Proving the ground-state spin of a ligand-centred triangle of ions of spin 1/2, 1 and 1, with an extra electron as the hopping varies

The cluster has seven orbitals and 10 electrons, with model parameters in eV:
- ion A: orbital d₁ at ε = −2; U = 6
- ions B and C: orbitals d₁ and d₂ at ε = −6; U = 6, J = 1
- ligand L: orbitals x and y at ε = 0; no interaction
Each atom has Σ εᵢnᵢ + U Σ nᵢ↑nᵢ↓, plus Kanamori's (U − 5J/2)nᵢnⱼ − 2J Sᵢ·Sⱼ + J(c†ᵢ↑c†ᵢ↓cⱼ↓cⱼ↑ + h.c.) for each pair of its orbitals. The hopping −t Σσ (c†ᵢσ cⱼσ + h.c.) has t = 1.5 for A(d₁)–L(x); t = −0.75 for B(d₁)–L(x) and C(d₁)–L(x); t = 1.3 for B(d₁)–L(y); t = −1.3 for C(d₁)–L(y).

Let H(λ) be this Hamiltonian with every hopping multiplied by λ. E(S) is the finite model's lowest energy with 10 electrons and total spin S. Which spin is lowest at each point of 0.8 ≤ λ ≤ 2.4?

Lower bounds are rounded down, intervals where the spin is proved are rounded inwards, and those that contain a crossing outwards. Percentages come from the printed intervals.

Values on a grid prove nothing in between, but each E is a minimum of functions linear in λ, and so is concave. It therefore lies above the chord through any two lower bounds, between their points, and below the straight line ⟨H(λ)⟩ of any one trial state, whose slope is that state's hopping energy per unit λ. The lower bounds below come from verified Cholesky factorizations (the numbers of multiplets are 196 for S = 0, 210 for S = 1 and 35 for S = 2; 0.5 s in all), and the lines from the lowest state at each point, rounded upwards.

λ | E(0) ≥ | line above E(0) | E(1) ≥ | line above E(1) | E(2) ≥ | line above E(2)
0.8 | −16.8987 | −15.1518 − 2.1835λ | −16.9053 | −15.2483 − 2.0711λ | −16.9646 | −15.2228 − 2.177λ
1 | −17.3826 | −14.7345 − 2.648λ | −17.3958 | −14.6631 − 2.7325λ | −17.4324 | −14.9453 − 2.4869λ
1.1 | −17.6583 | −14.5093 − 2.8626λ | −17.6818 | −14.3968 − 2.9862λ | −17.6875 | −14.8132 − 2.6129λ
1.115 | −17.7014 | −14.4748 − 2.8937λ | −17.7269 | −14.3555 − 3.0235λ | −17.7268 | −14.7938 − 2.6303λ
1.2 | −17.9547 | −14.2771 − 3.0645λ | −17.9927 | −14.1163 − 3.2302λ | −17.9544 | −14.6871 − 2.7227λ
1.5 | −18.9563 | −13.5659 − 3.5935λ | −19.0610 | −13.2676 − 3.8622λ | −18.8116 | −14.3489 − 2.975λ
1.6 | −19.4396 | −10.363 − 5.6728λ | −19.4558 | −13.0054 − 4.0314λ | −19.1124 | −14.2496 − 3.0392λ
1.7 | −20.0135 | −10.1484 − 5.8029λ | −19.8666 | −12.7607 − 4.1798λ | −19.4192 | −14.1565 − 3.0956λ
2.4 | −24.3136 | −8.9256 − 6.4116λ | −23.0444 | −11.5166 − 4.8032λ | −21.6860 | −13.6518 − 3.3475λ

The lines above E(0) from λ = 1.7 and 2.4 meet at λ ≈ 2.00887, at a height of −21.8057. The nearest rival chord, under E(1), is at −21.2688 there and clears both ends too, so S = 0 on that whole interval. Between λ = 1.6 and 1.7, the chord under E(0) minus the line −13.0054 − 4.0314λ above E(1) goes from 0.01604 to −0.15472, which gives S = 1 from 1.6 up to 1.6093. Between λ = 1.7 and 1.6, the chord under E(1) minus the line −10.1484 − 5.8029λ above E(0) goes from 0.14673 to −0.02276, which gives S = 0 from 1.7 down to 1.614. The points were chosen one at a time, each near the middle of a long stretch that was still open. Using every interval's chords and the lines from its two ends, they decide this much:

point added | proved | share of the range left open
0.8 and 2.4 | S = 2 on (0.8, 0.82); S = 0 on (1.91, 2.4) | 68%
1.5 | S = 2 on (0.8, 0.86); S = 1 on (1.39, 1.55); S = 0 on (1.77, 2.4) | 47%
1 | S = 2 on (0.8, 1.04); S = 1 on (1.36, 1.55); S = 0 on (1.77, 2.4) | 34%
1.2 | S = 2 on (0.8, 1.07); S = 1 on (1.14, 1.55); S = 0 on (1.77, 2.4) | 18%
1.7 | S = 2 on (0.8, 1.07); S = 1 on (1.14, 1.57); S = 0 on (1.62, 2.4) | 7.5%
1.1 | S = 2 on (0.8, 1.11); S = 1 on (1.12, 1.57); S = 0 on (1.62, 2.4) | 3.8%
1.6 | S = 2 on (0.8, 1.1112); S = 1 on (1.1186, 1.6093); S = 0 on (1.6105, 2.4) | 0.54%
1.115 | S = 2 on (0.8, 1.1141); S = 1 on (1.1153, 1.6093); S = 0 on (1.6105, 2.4) | 0.15%

The quintet and the triplet cross somewhere in 1.1141 ≤ λ ≤ 1.1153. At λ = 1.115 their lines' slopes are −2.6303 and −3.0235, so raising λ favours the triplet. The triplet and the singlet cross somewhere in 1.6093 ≤ λ ≤ 1.6105. At λ = 1.6 their lines' slopes are −4.0314 and −5.6728, so raising λ favours the singlet.